Temple's inequality by Wick ordering in two dimensions

(a) A particle in two dimensions has H = −∇² + V with V = x⁴/2 + x²y²/4 + x² + y² (ħ²/2m = 1). E₀ is its lowest energy. Enclose E₀ from the mean and variance of H in a Gaussian.
(b) As in (a), with V = x⁴/2 + x²y² + x² + y².
(c) As in (a), with V = x⁴/2 + 2x²y² + x² + y².

Bounds are rounded outwards (lower ones down, upper ones up), and energy variances are rounded up. Gaps and percentages come from the rounded numbers as printed.

(a) The ground state is unchanged by every reversal of coordinates that keeps V; let E₁ be the next such level. With V₀ = x² + y²,
  V − V₀ = x⁴/2 + x²y²/4
V₀'s first such excited state is the one that grows as x² times its Gaussian, at 1 + 1 + 2 + 2 = 6, so E₁ ≥ 6 = ρ. If E₁ ≥ ρ, then (H − E₀)(H − ρ) ≥ 0, so a state of mean energy η < ρ and variance σ² gives Temple's bounds η − σ²/(ρ − η) ≤ E₀ ≤ η.

If a Gaussian φ² gives x the variance α, the Wick powers :x²: = x² − α, :x³: = x³ − 3αx and :x⁴: = x⁴ − 6αx² + 3α² are orthogonal, with ⟨(:xⁿ:)²⟩ = n!αⁿ. Mixed powers are their products. In them, the constant term of Hφ/φ is η and the rest gives σ².

Take φ = e^(−3x²/4 − y²/2), with variances (1/3, 1/2). Then
  Hφ/φ = x⁴/2 + x²y²/4 − 5x²/4 + 5/2
    = (1/2):x⁴: + (1/4):x²y²: − (1/8):x²: + (1/12):y²: + 55/24
  σ² = (1/2)²(8/27) + (1/4)²(1/9) + (1/8)²(2/9) + (1/12)²(1/2) ≤ 0.088
with 84% of that from :x⁴:. So η = 55/24 and E₀ ≥ 55/24 − 0.088/(6 − 55/24) > 2.2679.

So 2.2679 ≤ E₀ ≤ 2.2917, a gap of 1.0% of the zero-point energy. Numerically (uncertified) E₀ ≈ 2.28417. On the same scale the lower bound misses it by 0.71%, and the upper by 0.33%.

(b) With V₀ = x² + y²,
  V − V₀ = x⁴/2 + x²y²
V₀'s first such excited state is the one that grows as x² times its Gaussian, at 1 + 1 + 2 + 2 = 6, so E₁ ≥ 6 = ρ.

Take φ = e^(−x² − y²/2), with variances (1/4, 1/2). Then
  Hφ/φ = x⁴/2 + x²y² − 3x² + 3
    = (1/2):x⁴: + :x²y²: − (7/4):x²: + (1/4):y²: + 79/32
  σ² = (1/2)²(3/32) + (1/16) + (7/4)²(1/8) + (1/4)²(1/2) ≤ 0.5
with 77% of that from :x²:. So η = 79/32 and E₀ ≥ 79/32 − 0.5/(6 − 79/32) = 8415/3616 > 2.327.

Take φ = e^(−3x²/4 − 7y²/12), with variances (1/3, 3/7). Then
  Hφ/φ = x⁴/2 + x²y² − 5x²/4 − 13y²/36 + 8/3
    = (1/2):x⁴: + :x²y²: + (5/28):x²: − (1/36):y²: + 101/42
  σ² = (1/2)²(8/27) + (4/49) + (5/28)²(2/9) + (1/36)²(18/49) ≤ 0.164
with 50% of that from :x²y²:. So η = 101/42 and E₀ ≥ 101/42 − 0.164/(6 − 101/42) > 2.359.

So 2.359 ≤ E₀ ≤ 2.405, a gap of 1.9% of the zero-point energy. Numerically (uncertified) E₀ ≈ 2.3935. On the same scale the lower bounds 2.327 and 2.359 miss it by 2.8% and 1.4%, and the upper bounds 2.469 and 2.405 by 3.2% and 0.48%.

(c) With V₀ = x² + y²,
  V − V₀ = x⁴/2 + 2x²y²
V₀'s first such excited state is the one that grows as x² times its Gaussian, at 1 + 1 + 2 + 2 = 6, so E₁ ≥ 6 = ρ.

Take φ = e^(−x² − y²/2), with variances (1/4, 1/2). Then
  Hφ/φ = x⁴/2 + 2x²y² − 3x² + 3
    = (1/2):x⁴: + 2:x²y²: − (5/4):x²: + (1/2):y²: + 83/32
  σ² = (1/2)²(3/32) + 2²(1/16) + (5/4)²(1/8) + (1/2)²(1/2) ≤ 0.594
with 42% of that from :x²y²:. So η = 83/32 and E₀ ≥ 83/32 − 0.594/(6 − 83/32) > 2.419.

Take φ = e^(−5x²/6 − 2y²/3), with variances (3/10, 3/8). Then
  Hφ/φ = x⁴/2 + 2x²y² − 16x²/9 − 7y²/9 + 3
    = (1/2):x⁴: + 2:x²y²: − (23/180):x²: − (8/45):y²: + 507/200
  σ² = (1/2)²(243/1250) + 2²(81/1600) + (23/180)²(9/50) + (8/45)²(9/32) ≤ 0.263
with 77% of that from :x²y²:. So η = 507/200 and E₀ ≥ 507/200 − 0.263/(6 − 507/200) > 2.459.

So 2.459 ≤ E₀ ≤ 2.535, a gap of 3.0% of the zero-point energy. Numerically (uncertified) E₀ ≈ 2.5144. On the same scale the lower bounds 2.419 and 2.459 miss it by 3.8% and 2.2%, and the upper bounds 2.594 and 2.535 by 3.2% and 0.82%.